Casimir bounds for a Heisenberg magnet on an infinite decorated chain of three sites per cell

Site i has spin sᵢ and spin vector Sᵢ (ħ = 1). H is the sum of h over all shifts of the site numbers by multiples of 3. Enclose the ground-state energy per cell, e₀, for
  (a) h = 3S₁·S₂ + 2S₁·S₅ + 3S₂·S₃ + 2S₂·S₄ + 3S₂·S₆ − S₃·S₄, with all spins 1
  (b) h = S₁·S₂ + 3S₁·S₅ + 3S₂·S₃ − S₂·S₄ + S₂·S₆ − S₃·S₄, with all spins 1/2
  (c) h = S₁·S₂ + S₁·S₅ + 3S₂·S₃ + 2S₂·S₄ + 2S₂·S₆ + 3S₃·S₄, with spin 1/2 on sites 1 and 3; 5/2 on site 2
  (d) h = S₁·S₂ + S₁·S₅ + 3S₂·S₃ + S₂·S₄ + S₂·S₆ + 4S₃·S₄, with all spins 1/2

Bounds are rounded outwards (lower ones down, upper ones up). Percentages come from the rounded numbers as printed.

(a) Giving each term its own lowest eigenvalue, e₀ ≥ −27. Larger blocks can do better, and the addition of angular momenta solves some of them. Translates of a term count as the same term.

If the spins of two groups of sites add up to p ≥ q, the scalar product of their spin vectors is at least −q(p + 1). Allowing stars (a site with some of its neighbours), write h as the sum of the left sides in
  −S₃·S₄ ≥ −1
  S₂·(S₁ + S₃ + S₆) ≥ −1·4 = −4
  2S₅·(S₁ + S₄ + S₆ + S₇ + S₉) ≥ −2·1·6 = −12
The shared terms add up: 1 + 2 = 3 for S₁·S₂, S₂·S₃, S₂·S₆. So e₀ ≥ −17. Allowing fully connected groups gains nothing. Allowing bipartite blocks (two groups with every bond between them) gains nothing.

For an upper bound, take the state, repeated every three sites, with
  S₁ᶻ = S₃ᶻ = 1, S₂ᶻ = −1
A bond between separate factors of the state gives ⟨Sᵢᶻ⟩⟨Sⱼᶻ⟩. This gives ⟨h⟩ = 3·(−1) + 2·(−1) + 3·(−1) + 2·(−1) + 3·(−1) − 1 = −14.

Hence −17 ≤ e₀ ≤ −14, a gap of 21% of the trial energy's depth below the spectrum's mean (at 0). A ring of 9 sites gives −16.531 (uncertified).

(b) Term by term, e₀ ≥ −13/2.

Allowing stars, write h as the sum of the left sides in
  −S₂·S₄ ≥ −1/4
  −S₃·S₄ ≥ −1/4
  2S₅·(S₁ + S₆) ≥ −2·(1/2)·2 = −2
  S₅·(S₁ + S₄ + S₆ + S₉) ≥ −(1/2)·3 = −3/2
Here 2 + 1 = 3 for S₁·S₅, S₂·S₃. So e₀ ≥ −4. Allowing fully connected groups gains nothing. Allowing bipartite blocks gains nothing.

For an upper bound, take the state, repeated every three sites, with
  S₁ + S₆ (spin 1) and S₅ coupled to spin 1/2 up, with scalar product −1 and ⟨S₁ᶻ⟩ = ⟨S₆ᶻ⟩ = 1/3, ⟨S₅ᶻ⟩ = −1/6
In a group of sites at its largest spin p, Sᵢ acts as sᵢ/p times the group's spin, and an inner bond gives sᵢsⱼ. The moments follow from a rule: if spins p and q are coupled to total spin S with Sᶻ = S, the first has the mean z component [S(S+1) + p(p+1) − q(q+1)]/(2S + 2). This gives ⟨h⟩ = (1/3)·(−1/6) + 3·(−1/2) + 3·(−1/2) − (−1/6)·(1/3) + (−1/6)·(1/3) − (1/3)·(1/3) = −19/6 ≤ −3.1666.

Hence −4 ≤ e₀ ≤ −3.1666, a gap of 26% of the trial energy's depth below the spectrum's mean (at 0). A ring of 12 sites gives −3.294.

(c) Term by term, e₀ ≥ −18.

Allowing stars, write h as the sum of the left sides in
  S₄·(S₂ + S₃ + S₅ + S₈) ≥ −(1/2)·9 = −9/2
  S₂·(S₃ + S₄) ≥ −1·(7/2) = −7/2
  2S₆·(S₂ + S₅ + S₇) ≥ −2·(1/2)·(13/2) = −13/2
Here 1 + 1 = 2 for S₂·S₄; 1 + 2 = 3 for S₃·S₄, S₂·S₃. So e₀ ≥ −29/2 = −14.5.

Over all pairs of a group with total spin S, Σ Sᵢ·Sⱼ = [S(S+1) − Σ sᵢ(sᵢ+1)]/2. Allowing fully connected groups, write h as the sum of the left sides in
  S₄·(S₂ + S₃ + S₅ + S₈) ≥ −9/2
  S₆·(S₂ + S₅) ≥ −(1/2)·6 = −3
  S₆·(S₂ + S₅ + S₇) ≥ −(1/2)·(13/2) = −13/4
  S₂·S₃ + S₂·S₄ + S₃·S₄ ≥ (15/4 − 35/4 − 2·(3/4))/2 = −13/4
Here 1 + 1 = 2 for S₂·S₄, S₂·S₆; 1 + 1 + 1 = 3 for S₃·S₄, S₂·S₃. So e₀ ≥ −14. Allowing bipartite blocks gains nothing.

For an upper bound, take the state, repeated every six sites, with
  S₅ + S₈ (spin 5) and S₇ + S₉ (spin 1) coupled to spin 4 down, with scalar product −6 and ⟨S₅ᶻ⟩ = ⟨S₈ᶻ⟩ = −12/5, ⟨S₇ᶻ⟩ = ⟨S₉ᶻ⟩ = 2/5
  S₄ᶻ = S₆ᶻ = 1/2
Two cells give e₀ ≤ [−3/2 + (2/5)·(−12/5) + 3·(−3/2) + 2·(−12/5)·(1/2) + 2·(−12/5)·(1/2) + 3·(2/5)·(1/2) + (1/2)·(−12/5) + (1/2)·(−12/5) + 3·(−12/5)·(1/2) + 2·(−3/2) + 2·(−3/2) + 3·(1/2)·(2/5)]/2 = −11.28.

Hence −14 ≤ e₀ ≤ −11.28, a gap of 24% of the trial energy's depth below the spectrum's mean (at 0). A ring of 9 sites gives −12.467.

(d) Term by term, e₀ ≥ −33/4.

Allowing stars, write h as the sum of the left sides in
  S₄·(S₂ + S₃ + S₅ + S₈) ≥ −(1/2)·3 = −3/2
  2S₃·(S₂ + S₄) ≥ −2
  S₆·(S₂ + S₅ + S₇) ≥ −(1/2)·(5/2) = −5/4
Here 1 + 2 + 1 = 4 for S₃·S₄; 2 + 1 = 3 for S₂·S₃. So e₀ ≥ −19/4 = −4.75.

Allowing fully connected groups, write h as the sum of the left sides in
  S₄·(S₃ + S₅ + S₈) ≥ −5/4
  S₃·(S₂ + S₄) ≥ −(1/2)·2 = −1
  S₆·(S₂ + S₅ + S₇) ≥ −5/4
  S₂·S₃ + S₂·S₄ + S₃·S₄ ≥ (3/4 − 3·(3/4))/2 = −3/4
Here 1 + 1 + 1 + 1 = 4 for S₃·S₄; 1 + 1 + 1 = 3 for S₂·S₃. So e₀ ≥ −17/4 = −4.25. Allowing bipartite blocks gains nothing.

For an upper bound, take the state, repeated every six sites, with
  S₂ + S₄ (spin 1) and S₃ + S₅ (spin 1) coupled to spin 0, with scalar product −2
  the singlet S₆·S₇ = −3/4
Two cells give e₀ ≤ [3·(−1/2) + 1/4 + 4·(−1/2) − 1/2 + 4·(−3/4)]/2 = −27/8 = −3.375.

Hence −4.25 ≤ e₀ ≤ −3.375, a gap of 26% of the trial energy's depth below the spectrum's mean (at 0). A ring of 12 sites gives −3.749.